20 strictly correlated electrons in a dome-shaped cloud with a Gaussian core

In continuous three-dimensional space, 20 electrons have a density ρ that is the sum of a part ∝ exp(−r²), holding 6, and a part ∝ (1 − r²/16) for r < 4, holding 14. Pairs at distance d repel with w = 1/d. V is the least mean repulsion of any plan, a joint distribution of the 20 positions with density ρ.

Bounds on V are rounded outwards (lower ones down, upper ones up), and percentages come from the printed numbers unless stated otherwise. Each ⟨1/r⟩_k is rounded up.

A simple plan puts electron k in the k-th concentric shell of unit charge, in a random direction. By Newton's theorem it sees the inner ones as central charges, so V ≤ Σ(k − 1)⟨1/r⟩_k ≤ 1·1.39 + 2·1.11 + 3·0.944 + 4·0.828 + 5·0.737 + 6·0.662 + 7·0.598 + 8·0.544 + 9·0.498 + 10·0.460 + 11·0.428 + 12·0.401 + 13·0.378 + 14·0.357 + 15·0.339 + 16·0.322 + 17·0.306 + 18·0.289 + 19·0.269 ≤ 80.3.

Upper bounds. The mean number N(r) within r is 1, 2, … at r = 0.623, 0.823, 0.986, 1.14, 1.28, 1.44, 1.59, 1.76, 1.93, 2.09, 2.26, 2.42, 2.58, 2.73, 2.88, 3.03, 3.19, 3.37, 3.57. Cut ρ into 2000 thin shells of equal weight, deal them into 100 equally likely configurations, optimize each one's angles and rotate it at random. Placing electrons at N(r) = t, 1 + t, 2 + t, … for 0 < t < 1 gives V ≤ 71.331, the zigzag t, 2 − t, 2 + t, 4 − t, 4 + t, … gives 71.261, and annealing the deal gives 71.247 (11 s).

Lower bounds. Suppose w ≥ g = u(r) + u(r′) + Σ_{l≤L} K_l(r, r′) P_l(cos θ) at all radii and mutual angles θ, where each kernel K_l is positive semidefinite. Summed over all pairs and self-pairs, its term is a sum of squared multipole moments, which average at least those of ρ (zero for l > 0). So V ≥ 19∫ρu + ½∬ρρK₀ − ½Σ∫ρK_l(r, r). A semidefinite program finds g in 20 radial splines, and interval arithmetic checks it everywhere, lowering it slightly where needed. Gaps to the best plan are relative to its repulsion:
L | unknowns | V ≥ | gap | time | g at r = r′ = 2.1
0 | 210 | 51.418 | 28% | 5 s | 0.238
1 | 420 | 66.646 | 6.5% | 6 s | 0.336 + 0.147 cos θ
2 | 630 | 69.693 | 2.2% | 8 s | 0.367 + 0.195 cos θ + 0.067 P₂
3 | 840 | 70.916 | 0.46% | 8 s | 0.388 + 0.237 cos θ + 0.115 P₂ + 0.042 P₃
4 | 1050 | 71.161 | 0.12% | 10 s | 0.398 + 0.255 cos θ + 0.139 P₂ + 0.062 P₃ + 0.018 P₄
6 | 1470 | 71.186 | 0.086% | 16 s | 0.402 + 0.263 cos θ + 0.151 P₂ + 0.072 P₃ + 0.027 P₄ + 0.006 P₅
8 | 1890 | 71.188 | 0.083% | 23 s | 0.402 + 0.264 cos θ + 0.152 P₂ + 0.073 P₃ + 0.027 P₄ + 0.006 P₅
Terms of g under 0.0005 in size are left out.

So 71.188 ≤ V ≤ 71.247. What follows is uncertified. In the best plan, multipole fluctuations account for 8% of the unrounded gap (l = 1), 7% (l = 2), 5% (l = 3), 6% (l = 4), 11% (l = 5) and 3% (l = 7). The rest is any other l, w − g on the plan's pairs, and discretization.

The bound's derivative approximates the Kantorovich potential v = δV/δρ; a trap −v would balance the repulsion. The last three columns are averages over the best plan, for an electron at r and for the count within r:
r | N(r) | ρ | v − v(3.8) | r² × outward force | distance to nearest neighbour | count's variance
0.35 | 0.20 | 1.1 | 6.29 | 0.16 | 1.1 | 0.2
0.51 | 0.59 | 0.96 | 6.05 | 0.46 | 1.1 | 0.2
0.94 | 2.71 | 0.57 | 5.16 | 2.04 | 1.2 | 0.7
1.3 | 5.11 | 0.32 | 4.32 | 3.94 | 1.3 | 0.7
1.6 | 7.05 | 0.19 | 3.63 | 5.74 | 1.5 | 0.4
1.9 | 8.85 | 0.13 | 2.97 | 7.56 | 1.7 | 0.7
2.3 | 11.25 | 0.093 | 2.18 | 9.86 | 1.8 | 0.5
2.6 | 13.15 | 0.077 | 1.65 | 11.42 | 1.9 | 0.3
2.9 | 15.13 | 0.062 | 1.17 | 12.83 | 2.1 | 0.6
3.2 | 17.04 | 0.047 | 0.736 | 13.93 | 2.3 | 0.4
3.7 | 19.48 | 0.019 | 0.113 | 15.36 | 2.5 | 0.3
3.8 | 19.76 | 0.013 | 0 | 15.58 | 2.6 | 0.2

How closely the rounded series for g follow w at r = r′ = 2.1 (rounded and not yet lowered, they can slightly exceed it):
θ | w | L = 1 | L = 2 | L = 4 | L = 8
15° | 1.824 | 0.478 | 0.616 | 0.832 | 0.874
30° | 0.920 | 0.463 | 0.578 | 0.726 | 0.749
45° | 0.622 | 0.440 | 0.522 | 0.595 | 0.601
60° | 0.476 | 0.410 | 0.456 | 0.476 | 0.476
75° | 0.391 | 0.374 | 0.391 | 0.390 | 0.390
90° | 0.337 | 0.336 | 0.334 | 0.335 | 0.336
105° | 0.300 | 0.298 | 0.290 | 0.300 | 0.300
120° | 0.275 | 0.263 | 0.261 | 0.275 | 0.275
150° | 0.246 | 0.209 | 0.240 | 0.244 | 0.247
180° | 0.238 | 0.189 | 0.239 | 0.238 | 0.238

Each program's dual is a relaxed pair distribution. In any plan 20 + 2⟨Σ_{i<j} P_l(cos θ)⟩ is a mean square, but these distributions need to keep it nonnegative only for l ≤ L:
l | L = 1 | L = 2 | L = 4 | L = 8 | plan
1 | 0.02 | 0.1 | 0.2 | 0.2 | 0.2
2 | −164 | 0.7 | 0.3 | 0.4 | 0.5
3 | 47 | −160 | 1.4 | 0.8 | 0.7
4 | 152 | 148 | 11 | 11 | 12
5 | −13 | 9 | −25 | 1.6 | 5
6 | −80 | 120 | 90 | 54 | 62